Lower bounds from smaller clusters, for charges (+1, +2, −1, −1, −1) of masses (5, 1.5, 1.5, 1.5, 1)

Five point charges move in continuous three-dimensional space, with H = Σ pᵢ²/2mᵢ + Σᵢ<ⱼ qᵢqⱼ/rᵢⱼ and ħ = 1. Particles 1 to 5 have charges +1, +2, −1, −1, −1 and masses 5, 1.5, 1.5, 1.5, 1. E is the bottom of the spectrum, at zero total momentum, with identical particles symmetric in space. Labels such as 13 name groups of particles. Bound E by splitting H.

Bounds are rounded outwards (lower ones down, upper ones up), with each ν in the sums over pairs rounded down. Gaps, and percentages of them, come from the printed numbers.

If H is split into pieces, E is at least the sum of their ground energies. An attraction −g/r with kinetic energy νk²/2, where the momentum k is conjugate to the separation, has the ground energy −g²/(2ν). An isolated pair has ν = 1/mᵢ + 1/mⱼ:
attracting pairs | g | ν | energy alone
13, 14 | 1 | 13/15 | −15/26
15 | 1 | 1.2 | −5/12
23, 24 | 2 | 4/3 | −1.5
25 | 2 | 5/3 | −1.2

Drop the repulsions (12, 34, 35, 45) and divide each particle's kinetic energy equally among its attractions. Rounded down, the pairs get ν₁₃ = ν₁₄ = 0.4; ν₁₅ = 17/30; ν₂₃ = ν₂₄ = 5/9; ν₂₅ = 13/18, so E ≥ −½[2 × 1/0.4 + 1/(17/30) + 2 × 4/(5/9) + 4/(13/18)] ≥ −13.3516. Better, particle 1 gives 0.39 to 13, 0.39 to 14 and 0.22 to 15; 2 gives 0.49 to 23, 0.48 to 24 and 0.03 to 25; 3 gives 0.42 to 13 and 0.58 to 23; 4 gives 0.42 to 14 and 0.58 to 24; 5 gives 0.31 to 15 and 0.69 to 25. Then ν₁₃ = ν₁₄ = 0.358; ν₁₅ = 0.354; ν₂₃ = 0.7133; ν₂₄ = 0.7066; ν₂₅ = 0.71, and E ≥ −½[2 × 1/0.358 + 1/0.354 + 4/0.7133 + 4/0.7066 + 4/0.71] ≥ −12.6570.

At zero total momentum p₁ can be eliminated, and any combination Σcₙpₙ with cⱼ − cᵢ = 1 (and c₁ = 0) is conjugate to the separation of i and j. A semidefinite program picks
k₁₃ = 0.461p₂ + p₃ + 0.313p₄ + 0.314p₅, ν₁₃ = 0.486
k₁₄ = 0.461p₂ + 0.313p₃ + p₄ + 0.314p₅, ν₁₄ = 0.486
k₁₅ = 0.332p₂ + 0.227p₃ + 0.227p₄ + p₅, ν₁₅ = 0.572
k₂₃ = −0.479p₂ + 0.521p₃ − 0.142p₄ − 0.14p₅, ν₂₃ = 0.99
k₂₄ = −0.479p₂ − 0.142p₃ + 0.521p₄ − 0.14p₅, ν₂₄ = 0.99
k₂₅ = −0.35p₂ − 0.103p₃ − 0.103p₄ + 0.65p₅, ν₂₅ = 1.16
To three decimals, Σνk² is 0.866p₂² + 0.864p₃² + 0.864p₄² + 1.197p₅² + 0.399p₂·p₃ + 0.399p₂·p₄ + 0.399p₂·p₅ + 0.399p₃·p₄ + 0.4p₃·p₅ + 0.4p₄·p₅, and twice the kinetic energy is 0.867p₂² + 0.867p₃² + 0.867p₄² + 1.2p₅² + 0.4p₂·p₃ + 0.4p₂·p₄ + 0.4p₂·p₅ + 0.4p₃·p₄ + 0.4p₃·p₅ + 0.4p₄·p₅. Unrounded, the latter minus the former is positive semidefinite. So E ≥ −½[2 × 1/0.486 + 1/0.572 + 2 × 4/0.99 + 4/1.16] ≥ −8.6963.

A triple can also keep part of a repulsion. Each takes a positive part of the kinetic form, which fixes its three ν (rounded here, with their shares of the isolated values; the rest of each is spent in triples that lack that pair). Its energy is at least inf (hφ)/φ for its Hamiltonian h and any φ > 0 (Barta). Here log φ is a polynomial of 255 terms in compactified distances, and Bernstein expansions verify the infimum. With optimized shares:
134: potential −0.13/r₁₃ − 0.13/r₁₄ + 0.15/r₃₄, with ν₁₃ = 0.08644 (10%), ν₁₄ = 0.08644 (10%), ν₃₄ = 0.00843 (0.63%). Its pair 13 alone would have −0.09776, and the triple is above −0.09925.
135 (and likewise 145): potential −0.18/r₁₃ − 0.205/r₁₅ + 0.22/r₃₅, with ν₁₃ = 0.1210 (14%), ν₁₅ = 0.1539 (13%), ν₃₅ = 0.0199 (1.2%). Its pair 15 alone would have −0.1365, and the triple is above −0.13751.
234: potential −0.74/r₂₃ − 0.74/r₂₄ + 0.85/r₃₄, with ν₂₃ = 0.4435 (33%), ν₂₄ = 0.4435 (33%), ν₃₄ = 0.0698 (5.2%). Its pair 23 alone would have −0.6174, and the triple is above −0.62358.
235 (and likewise 245): potential −0.64/r₂₃ − 0.71/r₂₅ + 0.78/r₃₅, with ν₂₃ = 0.3958 (30%), ν₂₅ = 0.4871 (29%), ν₃₅ = 0.0711 (4.3%). Its pair 25 alone would have −0.5175, and the triple is above −0.52222.
123 (and likewise 124): potential −0.69/r₁₃ − 0.62/r₂₃ + 0.75/r₁₂, with ν₁₃ = 0.4878 (56%), ν₂₃ = 0.4201 (32%), ν₁₂ = 0.0180 (2.1%). Its pair 13 alone would have −0.4880, and the triple is above −0.49076.
125: potential −0.59/r₁₅ − 0.58/r₂₅ + 0.5/r₁₂, with ν₁₅ = 0.6140 (51%), ν₂₅ = 0.5794 (35%), ν₁₂ = 0.0107 (1.2%). Its pair 25 alone would have −0.2903, and the triple is above −0.37810.
So E ≥ −0.09925 − 2 × 0.13751 − 0.62358 − 2 × 0.52222 − 2 × 0.49076 − 0.37810 ≥ −3.4020.

From above, 300 correlated Gaussians give E ≤ −2.7383, in ball arithmetic. Relative to that energy:
pieces | E ≥ | gap | seconds
pairs, equal shares | −13.3516 | 388% | –
pairs, tuned shares | −12.6570 | 362% | –
pairs, mixed momenta | −8.6963 | 218% | 0.05
triples | −3.4020 | 24% | 120
Thus −3.4020 ≤ E ≤ −2.7383, from the row for triples. Triples close 89% of the gap that pairs leave.

The rest is uncertified. The triples' own trial energies add up to −3.3775, so up to about 3.7% of their gap comes from bounding them, and the rest from the splitting. With the repulsions dropped, the best triples would give about −8.39. In the Gaussian state the repulsion is 1.20 (12), 0.708 (34) and 1.17 (35, 45), or 52% of the pairs' gap of 5.9580. Each triple's mean in that state exceeds its bound. The last column is the loss, relative to |E|, of the best splitting without that triple and its copies.
triple | mean | excess, over all copies | loss without it
134 | −0.04685 | 0.05240 | 0.51%
135 (×2) | −0.07762 | 0.11978 | 3.1%
234 | −0.52303 | 0.10055 | 19%
235 (×2) | −0.42287 | 0.19870 | 30%
123 (×2) | −0.42533 | 0.13086 | 45%
125 | −0.31687 | 0.06123 | 9.0%

The relaxations' optimal ⟨1/r⟩, beside the Gaussian state's:
pairs | coupling | pairs' optimum | triples' optimum | Gaussians
12 | +2 | dropped | 0.55 | 0.600
13, 14 | −1 | 2.06 | 1.0 | 0.795
15 | −1 | 1.75 | 0.86 | 0.709
23, 24 | −2 | 2.02 | 1.1 | 1.16
25 | −2 | 1.72 | 0.90 | 0.816
34 | +1 | dropped | 0.46 | 0.708
35, 45 | +1 | dropped | 0.40 | 0.585